An electron in a nanocrystal of tetrahedral symmetry with 26 facets

In nm, the crystal is cut out by x ≤ 5, x + y ≤ 6, x + y − z ≤ 7 and x + y + z ≤ 8, with their images under permutations of x, y and z and changes of two signs. Bound the lowest eigenvalue λ of the continuum −∇² with hard walls, and the confinement energy 38.1λ/m meV for an effective mass of m = 0.1 electron masses.

Bounds are rounded outwards (lower ones down, upper ones up). Gaps, percentages and energies in meV come from the printed bounds.

facet | copies | corners | area | distance from (0, 0, 0) | copies×area/distance
x = 5 | 6 | (5, −1, −1), (5, 1, −1), (5, 1, 1), (5, −1, 1) | 4 | 5 | 24/5
x + y = 6 | 12 | (5, 1, −1), (1, 5, −1), (1, 5, 1), (2, 4, 2), (4, 2, 2), (5, 1, 1) | 11√2 | 3√2 | 44
x + y − z = 7 | 4 | (1, 1, −5), (1, 5, −1), (5, 1, −1) | 8√3 | 7√3/3 | 96/7
x + y + z = 8 | 4 | (4, 2, 2), (2, 4, 2), (2, 2, 4) | 2√3 | 8√3/3 | 3

The volume is 40 + 264 + 224/3 + 64/3 = 400, and a ball of that volume has a lower level (Faber–Krahn), so λ ≥ 0.4724. A trial state that is constant on scaled copies of the surface gives λ ≤ π²Σ(area/distance)/(3×volume) ≈ π²×65.514/(3×400.00), at most 0.5389.

The section at height z or −z has the area S = 68 for 0 ≤ z ≤ 1, 83 − 14z − z² for 1 ≤ z ≤ 2, 103 − 30z + 2z² for 2 ≤ z ≤ 4 and 119 − 38z + 3z² for 4 ≤ z ≤ 5. By Faber–Krahn in the plane it costs at least V = (2.4048255…)²π/S, so the lowest level of −f″ + Vf is a lower bound. With each slab's least V, integrate −f″ + Vf = 0.432f downwards from f(5) = 0:

down to z | largest S | V ≥ | −f′/f
4.75 | 6.188 | 2.93 | 4.21
4.5 | 8.750 | 2.07 | 2.28
4.25 | 11.69 | 1.55 | 1.64
4 | 15.00 | 1.21 | 1.31
3.75 | 18.63 | 0.975 | 1.09
3.5 | 22.50 | 0.807 | 0.930
3.25 | 26.63 | 0.682 | 0.806
3 | 31.00 | 0.586 | 0.703
2.75 | 35.63 | 0.509 | 0.614
2.5 | 40.50 | 0.448 | 0.536
2.25 | 45.63 | 0.398 | 0.465
2 | 51.00 | 0.356 | 0.400
1.75 | 55.44 | 0.327 | 0.339
1.5 | 59.75 | 0.304 | 0.283
1.25 | 63.94 | 0.284 | 0.230
1 | 68.00 | 0.267 | 0.178
0.75 | 68.00 | 0.267 | 0.131
0.5 | 68.00 | 0.267 | 0.087
0.25 | 68.00 | 0.267 | 0.044
0 | 68.00 | 0.267 | 0.0028

With no node and f still growing at the middle, λ ≥ 0.432. Among states even under x ↔ y and x ↔ −y, Liu's Crouzeix–Raviart bound (11976 faces) puts the first two levels above 0.457 and 0.865. Given the second, Lehmann–Goerisch turns each Ritz upper bound into a lower one, here with polynomials on 100 tetrahedra:

degree | functions | lower | upper | gap/upper | time
2 | 128 | 0.478 | 0.502 | 4.8% | 30 ms
3 | 436 | 0.4909 | 0.4922 | 0.26% | 60 ms
4 | 1040 | 0.49149 | 0.49180 | 0.063% | 0.1 s
6 | 3536 | 0.491658 | 0.491703 | 0.0092% | 0.9 s

With 0.491658 ≤ λ ≤ 0.491703, the energy is 187.321 to 187.339 meV, of which Faber–Krahn proves 96% and the slices 88%. The lowest level that is odd under x ↔ y lies in [0.9971, 0.9984], by the same method, so it is 192.55 to 193.07 meV higher.